Degenerate orbitals and ferromagnetism on a square pyramid

N electrons have the one-particle Hamiltonian T for each spin, and a repulsion U > 0 on every site. Find the lowest eigenvalue E₀ and all ground states for
  T = (−c₁†c₂ + c₁†c₃ + c₁†c₄ + c₂†c₃ − c₂†c₅ + c₃†c₄ − c₃†c₅ + c₄†c₅ + h.c.); N = 2

With b = c₁ − c₂, c₁ + c₃ + c₄, c₂ + c₃ − c₅, c₄ + c₅, Σ b†b has T's hoppings and the diagonal (2, 2, 2, 2, 2). So T = Σ b†b − 2Σ c†c, and as the squares and the repulsion are nonnegative, E₀ ≥ −2N = −4. Equality requires that no site is doubly occupied, and that all electrons are in orbitals that every b annihilates. These are spanned by
  φ₁ = (−1, −1, 1, 0, 0)
  φ₂ = (1, 1, 0, −1, 1)
Filling each with spin up reaches the bound. Sites 3 and 5 belong to one orbital each, so in a ground state each orbital has just one electron. Where two orbitals overlap, avoiding double occupancy then makes their spins symmetric (Mielke and Tasaki). Some of the overlaps link φ₁ and φ₂ at site 1, so the ground states are one multiplet of spin 1, at E₀ = −4.